Order of two Bloch levels at k = (0, 1, 0) in a base-centred orthorhombic lattice with space group C222₁

A particle in the infinite continuum has H = −∇² + V, with

V = C₁ − 0.8 C₂ − 0.5 C₃
C₁ = cos x cos y
C₂ = cos x sin y sin z
C₃ = sin 2x cos z

The coordinates are the phases bᵢ·r of the conventional cell's reciprocal basis, so ∇² = ∂x² + 0.75∂y² + 1.25∂z², with energies in units of ħ²b₁²/2m. Reciprocal vectors G = (h, j, l) have integer entries with h + j even, and |G|² = h² + 0.75j² + 1.25l².

At Bloch vector k = (0, 1, 0), sector A is even under (x, y, z) → (−x, −y, z + π) and (−x, y, −z + π). Sector B is even under (−x, y, −z + π), and odd under (−x, −y, z + π). Bound their lowest levels, E_A and E_B, and Δ = E_B − E_A.

Bounds are rounded outwards (lower ones down, upper ones up). Percentages, and bounds on Δ for this V, come from the printed numbers.

Term by term V ≥ −(1×1 + 0.8×1 + 0.5×1) = −2.3, and subdividing the cell proves V ≥ v = −1.32.

Sector A has symmetrized waves of kinetic energy 0.75, 1, 2, …, of which ten are needed.

function | kinetic energy t | mean square
f₁ = cos y | 0.75 | 1/2
f₂ = cos x | 1 | 1/2
f₃ = sin y sin z | 2 | 1/4
f₄ = sin x cos z | 2.25 | 1/4
f₅ = cos x cos 2y | 4 | 1/4
f₆ = cos 2x cos y | 4.75 | 1/4
f₇ = cos x sin 2y sin z | 5.25 | 1/8
f₈ = cos 2x sin y sin z | 6 | 1/8
f₉ = sin 2x cos y cos z | 6 | 1/8
f₁₀ = sin 3x cos z | 10.25 | 1/4

C₁f₁ = (1/2) f₂ + (1/2) f₅
C₂f₁ = (1/2) f₇
C₃f₁ = f₉
Vf₁ = 0.5 f₂ + 0.5 f₅ − 0.4 f₇ − 0.5 f₉
C₁f₂ = (1/2) f₁ + (1/2) f₆
C₂f₂ = (1/2) f₃ + (1/2) f₈
C₃f₂ = (1/2) f₄ + (1/2) f₁₀
Vf₂ = 0.5 f₁ − 0.4 f₃ − 0.25 f₄ + 0.5 f₆ − 0.4 f₈ − 0.25 f₁₀

So f₁ has energy θ = 0.75, and squared couplings (after normalization) w₂ = 0.5² = 0.25, w₅ = 0.5²/2 = 0.125, w₇ = 0.4²/4 = 0.04 and w₉ = 0.5²/4 = 0.0625. Orthogonal to f₁ and f₂, H ≥ t + v ≥ 2 − 1.32 = 0.68. So E = 0.2 is a lower bound if the Schur complement of H − E on f₁ and f₂ is nonnegative. Each other function lowers that by at most the product of its couplings over t + v − E, which leaves 1/2 × [[a, b], [b, c]], with
a = 0.55 − 0.125/2.48 − 0.04/3.73 − 0.0625/4.48 ≥ 0.474
c = 0.8 − 0.08/0.48 − 0.03125/0.73 − 0.125/3.23 − 0.04/4.48 − 0.03125/8.73 ≥ 0.539
b = 0.5
As a > 0 and ac ≥ b², E_A ≥ 0.2. From above, f₁ + u f₂ has energy (0.75 + u + u²)/(1 + u²), and u = −0.78 gives E_A ≤ 0.36.

Sector B starts at t = 0.75, 2, 2.25, …, of which twelve are needed.

function | t | mean square
g₁ = sin y | 0.75 | 1/2
g₂ = cos y sin z | 2 | 1/4
g₃ = cos x sin z | 2.25 | 1/4
g₄ = cos x sin 2y | 4 | 1/4
g₅ = cos 2x sin y | 4.75 | 1/4
g₆ = cos x cos 2y sin z | 5.25 | 1/8
g₇ = sin y cos 2z | 5.75 | 1/4
g₈ = sin 2x sin y cos z | 6 | 1/8
g₉ = cos 2x cos y sin z | 6 | 1/8
g₁₀ = sin x sin 2z | 6 | 1/4
g₁₁ = cos 2x sin y cos 2z | 9.75 | 1/8
g₁₂ = sin 3x sin 2z | 14 | 1/4

C₁g₁ = (1/2) g₄
C₂g₁ = (1/2) g₃ − (1/2) g₆
C₃g₁ = g₈
Vg₁ = −0.4 g₃ + 0.5 g₄ + 0.4 g₆ − 0.5 g₈
C₁g₃ = (1/2) g₂ + (1/2) g₉
C₂g₃ = (1/4) g₁ + (1/4) g₅ − (1/4) g₇ − (1/4) g₁₁
C₃g₃ = (1/4) g₁₀ + (1/4) g₁₂
Vg₃ = −0.2 g₁ + 0.5 g₂ − 0.2 g₅ + 0.2 g₇ + 0.5 g₉ − 0.125 g₁₀ + 0.2 g₁₁ − 0.125 g₁₂

Here θ = 0.75, and w₃ = 0.4²/2 = 0.08, w₄ = 0.5²/2 = 0.125, w₆ = 0.4²/4 = 0.04 and w₈ = 0.5²/4 = 0.0625. Keeping g₁ and g₃, with E = 0.483 below 2 − 1.32:
a = 0.267 − 0.125/2.197 − 0.04/3.447 − 0.0625/4.197 ≥ 0.1836
c = 0.8835 − 0.125/0.197 − 0.02/2.947 − 0.02/3.947 − 0.0703125/4.197 − 0.01/7.947 − 0.0078125/12.197 ≥ 0.2184
b = −0.2
As a > 0 and ac ≥ b², E_B ≥ 0.483. From above, g₁ + u g₃ has energy (0.75 − 0.4 u + 1.125 u²)/(1 + 0.5 u²), and u = 0.26 gives E_B ≤ 0.699.

So far 0.123 ≤ Δ ≤ 0.499, which already puts A lower. Now let P project on a sector's n functions of least kinetic energy, listed above or not. Ritz's upper bound ignores the rest. Schur's lower bound keeps the couplings to them, but lowers V to −1.32 among them. Aronszajn's lowers W = V + 1.32 ≥ 0 to WP(PWP)⁻¹PW, and also bounds the second level, which Temple's inequality needs.

sector | n | Ritz (upper) | Schur | Aronszajn | Temple | (upper − best lower)/splitting | time
A | 1 | 0.75 | −0.53 | −0.36 | no bound | 319% | 2 ms
A | 3 | 0.341 | 0.257 | 0.265 | −0.052 | 22% | 2 ms
A | 8 | 0.297 | 0.280 | 0.281 | 0.216 | 4.6% | 2 ms
A | 19 | 0.2855 | 0.2835 | 0.2836 | 0.2677 | 0.55% | 3 ms
A | 42 | 0.283799 | 0.283783 | 0.283783 | 0.283518 | 0.0046% | 5 ms
A | 94 | 0.28378416 | 0.28378414 | 0.28378414 | 0.28378389 | 5.7×10⁻⁶% | 13 ms
B | 1 | 0.75 | 0.48 | 0.51 | no bound | 69% | 2 ms
B | 3 | 0.692 | 0.603 | 0.609 | 0.429 | 24% | 2 ms
B | 7 | 0.646 | 0.627 | 0.628 | 0.566 | 5.2% | 2 ms
B | 17 | 0.63208 | 0.63176 | 0.63176 | 0.62847 | 0.092% | 3 ms
B | 38 | 0.6318021 | 0.6317931 | 0.6317932 | 0.6316475 | 0.0026% | 4 ms
B | 84 | 0.63179377 | 0.63179375 | 0.63179375 | 0.63179337 | 5.7×10⁻⁶% | 10 ms

Hence 0.34800959 ≤ Δ ≤ 0.34800963, and A is lower. Among all the levels at this k (uncertified), E_A is band 1 and E_B is band 2.

First-order perturbation theory gives Δ = 0, missing the splitting. Second order gives 0.75 − 0.25/0.25 − 0.125/3.25 − 0.04/4.5 − 0.0625/5.25 ≈ −0.3093 for A, which is provably too low, by about 170% of |Δ|. For B it gives 0.75 − 0.08/1.5 − 0.125/3.25 − 0.04/4.5 − 0.0625/5.25 ≈ 0.6374, which is provably too high, by about 1.6% of |Δ|.

With λV in place of V, the two unrounded second-order sums predict Δ ≈ 0.9467 λ².

λ | predicted | certified Δ
−1 | 0.947 | [0.348, 0.349]
0.25 | 0.0592 | [0.0490, 0.0491]
0.5 | 0.237 | [0.144, 0.145]
1 | 0.947 | [0.348, 0.349]
2 | 3.79 | [0.640, 0.641]
4 | 15.1 | [0.787, 0.788]